An entropy bound for a polygonal well

(a) A particle in the plane has H = −∇² + N (ħ²/2m = 1), where N = max[|−2x − y|, |−x − 3y|, |x − 2y|]. Enclose its lowest energy E₀.
(b) As in (a), with N = max[|−3x − y|, |−x − 3y|, |x − 2y|].
(c) As in (a), with N = max[|−4x − y|, |−x − 3y|, |x − 2y|].

Bounds are rounded outwards (lower ones down, upper ones up). Percentage gaps come from the rounded numbers as printed.

(a) Cut the polygon N ≤ 1 into triangles from the origin, which come in opposite pairs. Half of the polygon's sides are
  −2x − y = 1 from (−3/5, 1/5) to (−2/5, −1/5): area 1/10, |∇N|² = 5
  −x − 3y = 1 from (−2/5, −1/5) to (1/5, −2/5): area 1/10, |∇N|² = 10
  x − 2y = 1 from (1/5, −2/5) to (3/5, −1/5): area 1/10, |∇N|² = 5
So its area is A = 2(1/10 + 1/10 + 1/10) = 3/5, and |∇N|² has the mean μ = 2(1/2 + 1 + 1/2)/(3/5) = 20/3.

The logarithmic Sobolev inequality and Gibbs's principle give βE₀ ≥ 2 + ln(πβ/Z) for every β > 0, where Z = ∫exp(−βN) = 2A/β². The best β makes the right side 3. The logarithmic Sobolev bound is E₀ ≥ 3(π/(2eA))^(1/3) = 3(5π/(6e))^(1/3) > 2.96.

The state exp(−aN²/2) has the energy μa + √(π/(4a)). The best width of the trial state gives E₀ ≤ 3(πμ/16)^(1/3) = 3(5π/12)^(1/3) < 3.29.

So 2.96 ≤ E₀ ≤ 3.29, a gap of 10% of the upper bound. A grid gives about 3.09 (uncertified).

(b) Half of the polygon's sides are
  −3x − y = 1 from (−3/7, 2/7) to (−1/4, −1/4): area 5/56, |∇N|² = 10
  −x − 3y = 1 from (−1/4, −1/4) to (1/5, −2/5): area 3/40, |∇N|² = 10
  x − 2y = 1 from (1/5, −2/5) to (3/7, −2/7): area 2/35, |∇N|² = 5
So its area is A = 2(5/56 + 3/40 + 2/35) = 31/70, and |∇N|² has the mean μ = 2(25/28 + 3/4 + 2/7)/(31/70) = 270/31.

The logarithmic Sobolev bound is E₀ ≥ 3(π/(2eA))^(1/3) = 3(35π/(31e))^(1/3) > 3.27.

The best width of the trial state gives E₀ ≤ 3(πμ/16)^(1/3) = 3(135π/248)^(1/3) < 3.59.

So 3.27 ≤ E₀ ≤ 3.59, a gap of 8.9% of the upper bound. A grid gives about 3.39 (uncertified).

(c) Half of the polygon's sides are
  −4x − y = 1 from (−1/3, 1/3) to (−2/11, −3/11): area 5/66, |∇N|² = 17
  −x − 3y = 1 from (−2/11, −3/11) to (1/5, −2/5): area 7/110, |∇N|² = 10
  x − 2y = 1 from (1/5, −2/5) to (1/3, −1/3): area 1/30, |∇N|² = 5
So its area is A = 2(5/66 + 7/110 + 1/30) = 19/55, and |∇N|² has the mean μ = 2(85/66 + 7/11 + 1/6)/(19/55) = 230/19.

The logarithmic Sobolev bound is E₀ ≥ 3(π/(2eA))^(1/3) = 3(55π/(38e))^(1/3) > 3.56.

The best width of the trial state gives E₀ ≤ 3(πμ/16)^(1/3) = 3(115π/152)^(1/3) < 4.01.

So 3.56 ≤ E₀ ≤ 4.01, a gap of 11% of the upper bound. A grid gives about 3.72 (uncertified).